Ising tree of seven spins with a mode that reaches two spins

With Pauli matrices X, Y, Z, and no cut-off on the quanta, whose energy is the unit,
H = h + a†a + gV(a + a†), g = 0.6,
h = 0.5(X₁ + X₂ + X₃ + X₄ + X₅ + X₆ + X₇) − 0.25(Z₁Z₂ + Z₂Z₃ + Z₃Z₄ + Z₄Z₅ + Z₄Z₇ + Z₅Z₆),
V = Z₁ + Z₄.
Enclose the lowest energy E.

Bounds are rounded outwards (lower ones down, upper ones up). Gaps come from the printed numbers.

h has the lowest level −3.691. With |A|² = A†A, dropping |a + gV|² leaves h − 0.36V² ≥ −4.692, where
V² = 2 + 2Z₁Z₄.
The bound ignores the commutators
C = [h, V] = −i(Y₁ + Y₄),
D = [V, C] = −2(X₁ + X₄),
C†C = 2 + 2Y₁Y₄.

Eigenstates have ⟨[H, Va]⟩ = ⟨(C − V)a − gV²⟩ = 0. Adding cg times this and its adjoint turns the square into |a + g(1 − c)V − gcC|², and leaves h − g²[(1 + c²)V² − c(1 − c)D + c²C†C]. Its lowest level, a lower bound on E for any c, is at least −4.650 at c = 0.05, −4.622 at 0.1, −4.608 at 0.15, −4.609 at 0.2 and −4.624 at 0.25 (near the best of eleven values tried, 60 ms in all). For c = 0.15 the operator is
h − 0.3681V² + 0.0459D − 0.0081C†C = −0.7524 + 0.4082(X₁ + X₄) + 0.5(X₂ + X₃ + X₅ + X₆ + X₇) − 0.25(Z₁Z₂ + Z₂Z₃ + Z₃Z₄ + Z₄Z₅ + Z₄Z₇ + Z₅Z₆) − 0.0162Y₁Y₄ − 0.7362Z₁Z₄.

The adiabatic bound works with the coordinate q = (a + a†)/2 instead. The zero-point energy of an oscillator of frequency κ gives a†a ≥ (1 − κ²)q² − (1 − κ)/2, and what is left can be minimized at each q. The lowest level of h + 1.2qV is concave in q, so it lies above its chords, and its slope is at most 2.4 in size. At q = 0, ±0.2, …, ±1.4 it is at least −3.691, −3.834, −4.157, −4.553, −4.982, −5.428, −5.883, −6.345. With κ = 0.2 the worst piece is −3.153 − 2.275q + 0.96q² − 0.4, at q ≈ 1.185, so E ≥ −4.901. A finer and wider grid gives −4.901 at κ = 0.2, and a coherent state at q = 1.15 gives E ≤ −4.445.

Ritz gives −4.088 with 1 quantum, −4.302 with 2, −4.464 with 4 and −4.490515 with 8. From below, E ≥ x if every 128×128 pivot Fₙ = h + n − x − (n + 1)g²VFₙ₊₁⁻¹V is positive, where a completed square shows Fₙ ≥ n/2 for large n. With that and Ritz at 20 quanta, E is in [−4.4905829, −4.4905828] (0.3 s). Relative to the shift from h's level (≈ 0.800) the gaps are 25% (square), 15% (commutator) and 51% (adiabatic).

uncertified means | h | V² | D | C†C
lowest level at c = 0 | −3.50 | 3.31 | 2.78 | 1.10
at c = 0.15 | −3.43 | 3.48 | 2.44 | 1.06
Ritz state, with ⟨a†a⟩ ≈ 1.1 | −3.23 | 3.64 | 1.58 | 1.94

As g varies, with the lower bounds on the left:
g | square | commutator (c) | adiabatic (κ) | E | coherent state
0.15 | −3.739 | −3.729 (0.25) | −3.754 (0.88) | [−3.718, −3.717] | −3.690
0.3 | −3.897 | −3.859 (0.25) | −3.954 (0.6) | [−3.812, −3.811] | −3.690
0.45 | −4.200 | −4.130 (0.2) | −4.325 (0.3) | [−4.034, −4.033] | −3.912
0.6 | −4.692 | −4.608 (0.15) | −4.901 (0.2) | [−4.491, −4.490] | −4.445
0.9 | −6.310 | −6.243 (0.1) | −6.649 (0.1) | [−6.173, −6.172] | −6.166
1.2 | −8.743 | −8.700 (0.05) | −9.147 (0.05) | [−8.659, −8.658] | −8.656